The mixture A₃B₂C in a one-dimensional trap, with Gaussian forces

Three bosons A of mass 1, two bosons B of mass 6 and one particle C of mass 1 move in ℝ, each with p²/2m + ½mx² (ħ = ω = 1). A pair at distance r has V = 0 for AA, V = −8 exp(−r²) for AB, V = 4 exp(−r²) for AC, V = 0 for BB and V = −2 exp(−r²) for BC. E is the ground-state energy.

Bounds, including those on the pairs' levels, are rounded outwards (lower ones down, upper ones up). The gap and percentages come from the printed numbers.

The total mass is 3 + 12 + 1 = 16. Post's identity makes H − 1/2 a sum of pair terms ½wp² + ½kr² + V, with k = mm′/16 and w = (m + m′)²/(16mm′). Bazley's projection certifies their levels.
pair | number | k | w | √(wk) | first order | level ≥
AA | 3 | 1/16 | 1/4 | 0.1250 | 0.0625 + 0 | 0.0625
AB | 6 | 3/8 | 49/96 | 0.4375 | 0.2188 − 5.4349 | −6.6482
AC | 3 | 1/16 | 1/4 | 0.1250 | 0.0625 + 2.3094 | 0.3621
BB | 1 | 9/4 | 1/4 | 0.7500 | 0.3750 + 0 | 0.3750
BC | 2 | 3/8 | 49/96 | 0.4375 | 0.2188 − 1.3587 | −1.3379
So E ≥ 0.5 + 3 × 0.0625 − 6 × 6.6482 + 3 × 0.3621 + 0.3750 − 2 × 1.3379 = −40.4162.

The internal kinetic energy of A₃ and B₂ can be reshared, since any normalized mix of pᵢ − P/N, pⱼ − P′/N′ and two species' relative momentum is conjugate to r, with P and P′ their total momenta. A share s from N bosons of total mass M gives like pairs w = 4s/M, and n unlike pairs √w = Σ√(s(N − 1)²/Mn) + √((M + M′)²/16MM′n). A gives 0.008 (was 3/16) to AA, 0.973 (was 3/4) to AB and 0.019 (was 1/16) to AC; B gives 0.833 (was 3/16) to AB, 0.105 (was 3/4) to BB and 0.062 (was 1/16) to BC (0.44 s to optimize).
pair | w, rounded down | √(wk) | first order | level ≥
AA | 0.008 × 4/3 ≥ 0.010666 | 0.02582 | 0.0129 + 0 | 0.0129
AB | [√(0.973 × 2/9) + √(0.833 × 1/72) + √(25/384)]² ≥ 0.68510 | 0.50687 | 0.2534 − 5.2168 | −6.4510
AC | [√(0.019 × 4/9) + √(1/9)]² ≥ 0.18081 | 0.1063 | 0.0532 + 2.4339 | 0.3366
BB | 0.105 × 1/3 ≥ 0.035000 | 0.2806 | 0.1403 + 0 | 0.1403
BC | [√(0.062 × 1/24) + √(169/384)]² ≥ 0.51012 | 0.4374 | 0.2187 − 1.3588 | −1.3381
Now E ≥ 0.5 + 3 × 0.0129 − 6 × 6.4510 + 3 × 0.3366 + 0.1403 − 2 × 1.3381 = −39.6934.

From above take exp(−½Σar²), with a = 0.18 for AA, 2.2 for AB, −0.059 for AC, 4.4 for BB and 0.18 for BC. A pair has ⟨r²⟩ = (1/2)R and ⟨exp(−r²)⟩ = (1 + R)^(−1/2), where R is its resistance in a network of conductances a. Modes within A have stiffness 3 × 0.18 + 2 × 2.2 − 1 × 0.059 = 4.881 and within B have stiffness 3 × 2.2 + 2 × 4.4 + 1 × 0.18 = 15.58. Energies are rounded up.
pair | R | (1/4)a(1/m + 1/m′) | (1/4)kR | ⟨V⟩ | all such pairs
AA | 2/4.881 ≈ 0.4098 | 0.0900 | 0.0065 | 0 | 0.2895
AB | (2/3)/4.881 + (1/2)/15.58 + 1/12.85 ≈ 0.2465 | 0.6417 | 0.0232 | −7.1654 | −39.0030
AC | (2/3)/4.881 + 1/0.17344 ≈ 5.902 | −0.0295 | 0.0923 | 1.5226 | 4.7562
BB | 2/15.58 ≈ 0.1284 | 0.3667 | 0.0723 | 0 | 0.4390
BC | (1/2)/15.58 + 1/0.180594 ≈ 5.5694 | 0.0525 | 0.5222 | −0.7803 | −0.4112
With the centre of mass, E ≤ −33.4295.

So −39.6934 ≤ E ≤ −33.4295. The gap 6.2639 is 13% of the trial state's Σ|⟨V⟩| = 49.1, and resharing closed 10% of Post's. Gaussians of the unrounded widths overshoot the reshared levels by totals of 0.0003 for AA, 0.0220 for AB, 3.8579 for AC, 0.0002 for BB and 2.2058 for BC, leaving 0.1777 for the trial state's extra kinetic energy and rounding. Attraction wins, as E is below the free 3. Without the trap this state has internal energy −35.481 or less, so some of the atoms bind by themselves.

Changing only AB gives:
V for AB | A's share to AB | Post | reshared | upper
8 exp(−r²) | 0.876 | 8.215 | 8.363 | 22.734
−4 exp(−r²) | 0.943 | −18.871 | −18.508 | −12.363
−16 exp(−r²) | 0.987 | −84.902 | −83.599 | −77.242